Three strictly correlated electrons in a row of two model atoms

On a continuous line, the density ρ is a sum of normalized peaks, with weights 1 for exp(−|x|) and 2 for exp(−|x − 5|). Pairs at distance d repel with w = exp(−d/2). V is the least mean repulsion of any plan, a joint distribution of the three positions with density ρ.

Bounds on the repulsion are rounded outwards (lower ones down, upper ones up), but the terms of a sum to the nearest. Gaps come from the printed numbers.

Let N(x) be the mean number to the left of x. For falling, convex w, Seidl's plan is optimal (Colombo, De Pascale and Di Marino): draw t uniformly from (0, 1), and put the electrons where N(x) = t, t + 1 and t + 2. It keeps the count in every interval as steady as whole numbers allow. Here the electrons' territories meet at x = 2.15 and 5.00.

To bound its energy, cut t into K equal slices. Since w is convex, a pair's mean repulsion in a slice is at least w at its mean distance (Jensen), and at most the chord of w there, drawn across all distances that the positions' ranges allow (w at the least, if they are unbounded). For K = 5, with the chords from unrounded positions:
t | ranges of the positions | mean positions | repulsion ≥ | ≤
0 to 0.2 | −∞ to −0.93, 2.15 to 3.47, 5.00 to 5.23 | −1.93, 2.89, 5.11 | 0.08982 + 0.02960 + 0.32956 ≥ 0.448 | 0.619
0.2 to 0.4 | −0.93 to −0.24, 3.47 to 4.10, 5.23 to 5.51 | −0.543, 3.816, 5.363 | 0.1131 + 0.0522 + 0.4614 ≥ 0.626 | 0.647
0.4 to 0.6 | −0.24 to 0.20, 4.10 to 4.50, 5.51 to 5.92 | −0.01, 4.31, 5.70 | 0.11533 + 0.05756 + 0.49907 ≥ 0.671 | 0.686
0.6 to 0.8 | 0.20 to 0.84, 4.50 to 4.78, 5.92 to 6.61 | 0.49, 4.65, 6.23 | 0.1249 + 0.0567 + 0.4538 ≥ 0.635 | 0.656
0.8 to 1 | 0.84 to 2.15, 4.78 to 5.00, 6.61 to ∞ | 1.417, 4.897, 7.613 | 0.1755 + 0.0451 + 0.2572 ≥ 0.477 | 0.744

Averaging over the slices, with the last upper bound standing for V in gap/V:
K | V ≥ | V ≤ | gap/V | time
1 | 0.556 | 2.241 | 291% | 0.01 s
2 | 0.558 | 0.990 | 74% | <0.01 s
5 | 0.5714 | 0.6704 | 17% | 0.01 s
20 | 0.5786 | 0.5894 | 1.9% | 0.06 s
100 | 0.57974 | 0.58063 | 0.15% | 0.2 s
500 | 0.579861 | 0.579939 | 0.013% | 1 s

The dual certificate is the Kantorovich potential u, whose slope at x is the leftward force from the other electrons when one is at x. With u(−∞) = 0, uncertified and from unrounded positions:
x | ρ | N(x) | the others | u′ | u
−3 | 0.025 | 0.025 | 2.4, 5.0 | 0.043 | 0.092
−2 | 0.069 | 0.069 | 2.7, 5.1 | 0.062 | 0.144
−1 | 0.19 | 0.186 | 3.4, 5.2 | 0.078 | 0.214
0 | 0.51 | 0.507 | 4.3, 5.7 | 0.086 | 0.297
1 | 0.20 | 0.834 | 4.8, 6.8 | 0.101 | 0.389
2 | 0.12 | 0.982 | 5.0, 9.0 | 0.127 | 0.504
3 | 0.16 | 1.110 | −1.5, 5.1 | 0.121 | 0.613
4 | 0.38 | 1.359 | −0.3, 5.4 | 0.186 | 0.767
5 | 1.0 | 1.997 | 2.1, 10.7 | −0.090 | 0.921
6 | 0.37 | 2.631 | 0.3, 4.5 | −0.271 | 0.671
7 | 0.14 | 2.864 | 1.2, 4.9 | −0.198 | 0.435
8 | 0.050 | 2.950 | 1.7, 5.0 | −0.131 | 0.272
9 | 0.018 | 2.982 | 2.0, 5.0 | −0.082 | 0.167

Moving the peaks, with their shapes fixed (K = 200):
centres | V ≥ | V ≤
0, 2.5 | 0.93203 | 0.93248
0, 3.75 | 0.72030 | 0.72067
0, 7.5 | 0.44911 | 0.44937
0, 10 | 0.40907 | 0.40930